A ladder of bounds on the lowest ¹Σ⁺, ³Σ⁺ and ³Π levels of BH₂⁵⁺ (line with spacings R and 3R/2, R = 1 bohr)

Two electrons move in the continuum around fixed nuclei: H(1), B and H(2) lie on a line in that order, with spacings R and 3R/2, where R = 1. In atomic units Ĥ = h₁ + h₂ + 1/r₁₂, with h = −∇²/2 − 1/r_H(1) − 5/r_B − 1/r_H(2). Energies omit the nuclear repulsion, 5/1 + 5/1.5 + 1/2.5 ≈ 8.733. The point group is C∞v, of whose rotations about the z axis only multiples of 45° are used to sort the states. In each of the sectors ¹Σ⁺ (totally symmetric), ³Σ⁺ and ³Π (transforming like x), the levels are E₀ ≤ E₁ ≤ …, with each multiplet counted once. Enclose E₀.

Bounds are rounded outwards (lower ones and ρ down, upper ones up). Percentage gaps come from the printed numbers.

The simplest bound unites the centres. With the hydrogen-like g_A = −∇²/2 − 7/r_A, h = (1/7)g_H(1) + (5/7)g_B + (1/7)g_H(2), so dropping the repulsion and filling each g's shells gives at least −49 for singlets (1s²) and −30.625 for triplets (1s 2s). The states of h below −2.1 are counted by the eigenvalues above 1 of its Birman–Schwinger kernel. Expanding that in 1518 Sturmians, with a bound on the rest, shows that eigenvalue number 15 is at most 0.909, so there are only 14: 6×σ + 3×π + δ. Gaussian orbitals |i⟩ approximate those, and 7×σ + 3×π + δ more, marked °, allow for correlation. Bounds on their residuals prove h ≥ Σ eᵢ|i⟩⟨i| − 2.1(1 − P), where P projects on all 29. These are the main ones used below, with their radius about the centre of charge, their mean inverse distance from each kind of centre (which shows where they sit) and their e:

orbital | √⟨r²⟩ | ⟨1/r_H(1)⟩ | ⟨1/r_B⟩ | ⟨1/r_H(2)⟩ | e
1σ | 0.355 | 1.01 | 5.00 | 0.67 | −14.170
2σ | 1.07 | 1.61 | 1.31 | 0.58 | −5.149
3σ | 1.20 | 0.68 | 1.28 | 0.99 | −4.662
1π | 1.02 | 0.83 | 1.33 | 0.60 | −4.539
4σ | 1.6 | 0.70 | 0.78 | 1.09 | −2.972
2π | 1.8 | 0.66 | 0.69 | 0.62 | −2.567
5σ | 2.0 | 0.75 | 0.76 | 0.56 | −2.512
3π | 2.3 | 0.52 | 0.66 | 0.43 | −2.278
4π° | 1.9 | 0.68 | 0.95 | 0.49 | −0.859

¹Σ⁺ has 13·14/2 (σ⊗σ) + 6·7/2 (π⊗π) + 2·3/2 (δ⊗δ) = 115 configurations. ³Σ⁺ has 13·12/2 (σ⊗σ) + 6·5/2 (π⊗π) + 2·1/2 (δ⊗δ) = 94 configurations. ³Π has 13·6 (σ⊗π) + 6·2 (π⊗δ) = 90 configurations. Without repulsion a configuration has its bare energy, the sum of its e. A state with an electron outside P is only known to lie above −14.170 − 2.1 = −16.270, a ceiling on every bound from these orbitals. Bazley's projection restores part of the repulsion: by Cauchy–Schwarz, 1/r₁₂ is at least the operator that is (Q r₁₂ Q)⁻¹ on a set Q of configurations and 0 elsewhere, so that replacement lowers every level.

Alone in Q, a configuration is lifted by 1/⟨r₁₂⟩, which is less than its true ⟨1/r₁₂⟩, while the others stay at their bare energies. The lowest few are:

sector | configuration | bare | ⟨r₁₂⟩ | bare + 1/⟨r₁₂⟩ | ⟨1/r₁₂⟩
¹Σ⁺ | (1σ)² | −14.170 − 14.170 = −28.340 | 0.4377 | −26.06 | 3.12
¹Σ⁺ | 1σ 2σ | −14.170 − 5.149 = −19.319 | 0.9776 | −18.30 | 1.34
¹Σ⁺ | 1σ 3σ | −14.170 − 4.662 = −18.832 | 1.175 | −17.98 | 1.20
¹Σ⁺ | 1σ 4σ | −14.170 − 2.972 = −17.142 | 1.597 | −16.52 | 0.768
³Σ⁺ | 1σ 2σ | −14.170 − 5.149 = −19.319 | 1.033 | −18.35 | 1.15
³Σ⁺ | 1σ 3σ | −14.170 − 4.662 = −18.832 | 1.197 | −18.00 | 0.979
³Σ⁺ | 1σ 4σ | −14.170 − 2.972 = −17.142 | 1.602 | −16.52 | 0.734
³Σ⁺ | 1σ 5σ | −14.170 − 2.512 = −16.682 | 1.903 | −16.16 | 0.699
³Π | 1σ 1π | −14.170 − 4.539 = −18.709 | 1.014 | −17.72 | 1.19
³Π | 1σ 2π | −14.170 − 2.567 = −16.737 | 1.702 | −16.15 | 0.682
³Π | 1σ 3π | −14.170 − 2.278 = −16.448 | 2.134 | −15.98 | 0.616
³Π | 1σ 4π° | −14.170 − 0.859 = −15.029 | 1.684 | −14.44 | 0.891

With Q made of all configurations of the lowest orbitals (13 s in all), each sector's first two levels are bounded as follows:

orbitals | size of Q in ¹Σ⁺ | E₀ ≥ | E₁ ≥ | size of Q in ³Σ⁺ | E₀ ≥ | E₁ ≥ | size of Q in ³Π | E₀ ≥ | E₁ ≥
1 | 1 | −26.056 | −19.319 | 0 | −19.319 | −18.832 | 0 | −18.709 | −16.737
2 | 3 | −26.041 | −18.832 | 1 | −18.832 | −18.351 | 0 | −18.709 | −16.737
3 | 6 | −25.982 | −18.286 | 3 | −18.345 | −17.995 | 0 | −18.709 | −16.737
5 | 7 | −25.977 | −18.285 | 3 | −18.345 | −17.995 | 3 | −17.716 | −16.737
8 | 13 | −25.971 | −18.277 | 7 | −18.341 | −17.989 | 8 | −17.714 | −16.448
14 | 28 | −25.947 | −18.234 | 18 | −18.306 | −17.961 | 21 | −17.677 | ceiling
20 | 66 | −25.869 | −18.179 | 51 | −18.269 | −17.927 | 44 | −17.638 | ceiling
29 | 115 | −25.570 | −18.114 | 94 | −18.232 | −17.901 | 90 | −17.596 | ceiling

For a normalized ψ of K symmetrized correlated Gaussians, λ = ⟨Ĥ⟩ is an upper bound and r = (Ĥ − λ)ψ is the residual. If λ < ρ ≤ E₁, then (Ĥ − E₀)(Ĥ − ρ) ≥ 0, which gives Temple's E₀ ≥ λ − ‖r‖²/(ρ − λ). Even with half its kinetic energy, h is certified to stay above −29. So with T the electrons' kinetic energy and any s > 0, Ĥ + c ≥ (T + s)/2 for c = 58 + s/2. Dividing the product by Ĥ + c discounts the residual's short wavelengths, and gives the weighted bound E₀ ≥ λ − μ(ρ + c)/(ρ − λ) for a certified μ ≥ 2⟨r|(T + s)⁻¹|r⟩. Both norms are rounded up far enough to cover the rounding of λ.

¹Σ⁺ has ρ = −18.114, s = 20 and c = 68:

K | λ | ‖r‖² | μ | Temple's bound | weighted bound | seconds
2 | −24.840 | 299 | 1.10 | −69.3 | −32.999 | 0.1
4 | −25.234 | 207 | 0.294 | −54.4 | −27.294 | 0.2
8 | −25.353 | 97.6 | 0.0353 | −38.9 | −25.597 | 0.4
16 | −25.3670 | 43.1 | 0.00446 | −31.31 | −25.3977 | 0.9
32 | −25.36895 | 16.3 | 0.000449 | −27.62 | −25.37204 | 2.1
64 | −25.369133 | 5.82 | 3.38×10⁻⁵ | −26.172 | −25.369366 | 4.4
128 | −25.3691455 | 3.18 | 2.74×10⁻⁶ | −25.808 | −25.3691644 | 12

In the last row ρ − λ = 7.2551455, so the weighted bound subtracts 2.74×10⁻⁶·49.886/7.2551455 ≤ 0.0000189.

³Σ⁺ has ρ = −17.901, s = 20 and c = 68:

K | λ | ‖r‖² | μ | Temple's bound | weighted bound | seconds
4 | −17.936 | 141 | 0.304 | −4046.6 | −453.082 | 0.1
8 | −18.112 | 88.3 | 0.123 | −436.6 | −47.317 | 0.4
16 | −18.200 | 51.9 | 0.0376 | −191.8 | −24.501 | 0.7
32 | −18.217 | 30.5 | 0.00752 | −114.8 | −19.410 | 1.4
64 | −18.220 | 12.2 | 0.000743 | −56.5 | −18.337 | 3.5
128 | −18.22104 | 4.98 | 6.35×10⁻⁵ | −33.8 | −18.23099 | 11
256 | −18.22106 | 2.63 | 7.72×10⁻⁶ | −26.44 | −18.22227 | 40

In the last row ρ − λ = 0.32006, so the weighted bound subtracts 7.72×10⁻⁶·50.099/0.32006 ≤ 0.00121.

³Π has ρ = −16.27, s = 20 and c = 68 (its Gaussians also reach ³Φ, which Bazley's bound puts above −16.270):

K | λ | ‖r‖² | μ | Temple's bound | weighted bound | seconds
4 | −17.450 | 127 | 0.226 | −125.1 | −27.358 | 0.2
8 | −17.560 | 68.1 | 0.0373 | −70.4 | −19.056 | 0.5
16 | −17.579 | 31.7 | 0.00765 | −41.8 | −17.882 | 1.1
32 | −17.5838 | 14.2 | 0.000958 | −28.4 | −17.6216 | 2.5
64 | −17.58432 | 6.05 | 0.000228 | −22.19 | −17.59330 | 6.0
128 | −17.58439 | 2.77 | 3.81×10⁻⁵ | −19.70 | −17.58589 | 18
256 | −17.584408 | 2.59 | 1.17×10⁻⁵ | −19.56 | −17.584869 | 65

In the last row ρ − λ = 1.314408, so the weighted bound subtracts 1.17×10⁻⁵·51.73/1.314408 ≤ 0.000461.

Here are the lower bounds together. In brackets is each one's gap to the best upper bound, relative to the ionization energy (the ion's ground energy, from a separate trial function, less this level's upper bound: −14.168 + 25.369 = 11.201 for ¹Σ⁺, −14.168 + 18.221 = 4.053 for ³Σ⁺, −14.168 + 17.584 = 3.416 for ³Π).

method | ¹Σ⁺ | ³Σ⁺ | ³Π
united centres | −49 (211%) | −30.625 (306%) | −30.625 (382%)
bare | −28.340 (27%) | −19.319 (27%) | −18.709 (33%)
Bazley, one configuration | −26.056 (6.1%) | −18.832 (15%) | −17.723 (4.1%)
Bazley, 29 orbitals | −25.570 (1.8%) | −18.232 (0.27%) | −17.596 (0.34%)
Temple | −25.808 (3.9%) | −26.44 (203%) | −19.56 (58%)
weighted | −25.3691644 (0.00017%) | −18.22227 (0.030%) | −17.584869 (0.013%)
E₀ ∈ | [−25.3691644, −25.3691455] | [−18.22227, −18.22106] | [−17.584869, −17.584408]

³Σ⁺ − ¹Σ⁺ is in [7.1468755, 7.1481044], and the first row whose bound on ³Σ⁺ proves that order is "bare". ³Π − ¹Σ⁺ is in [7.7842765, 7.7847564], and the first row whose bound on ³Π proves that order is "bare". Adding at least 8.733 for the centres puts ¹Σ⁺ above −16.637, at least 5.335 above separated ground-state B³⁺ + H⁺ + H⁺ (at most −(5 − 5/16)² ≤ −21.972, by a screened 1s² trial function). Adding at least 8.733 for the centres puts ³Σ⁺ above −9.490, at least 3.510 above separated ground-state B⁴⁺ + H + H⁺ (−25/2 − 1/2 = −13). The lowest triplet is ³Σ⁺, as the same methods give ³Π ≥ −17.584869 and at least −16.270 in every other sector. The last trial functions have these means, which are not bounds (Σ runs over the electrons, and equivalent centres are averaged):

state | kinetic energy | r₁₂ | 1/r₁₂ | Σ1/r_H(1) | Σ1/r_B | Σ1/r_H(2)
¹Σ⁺ | 22.021 | 0.483 | 2.813 | 2.016 | 9.372 | 1.330
³Σ⁺ | 15.341 | 1.13 | 1.044 | 2.618 | 6.154 | 1.217
³Π | 15.027 | 1.14 | 1.057 | 1.796 | 6.124 | 1.254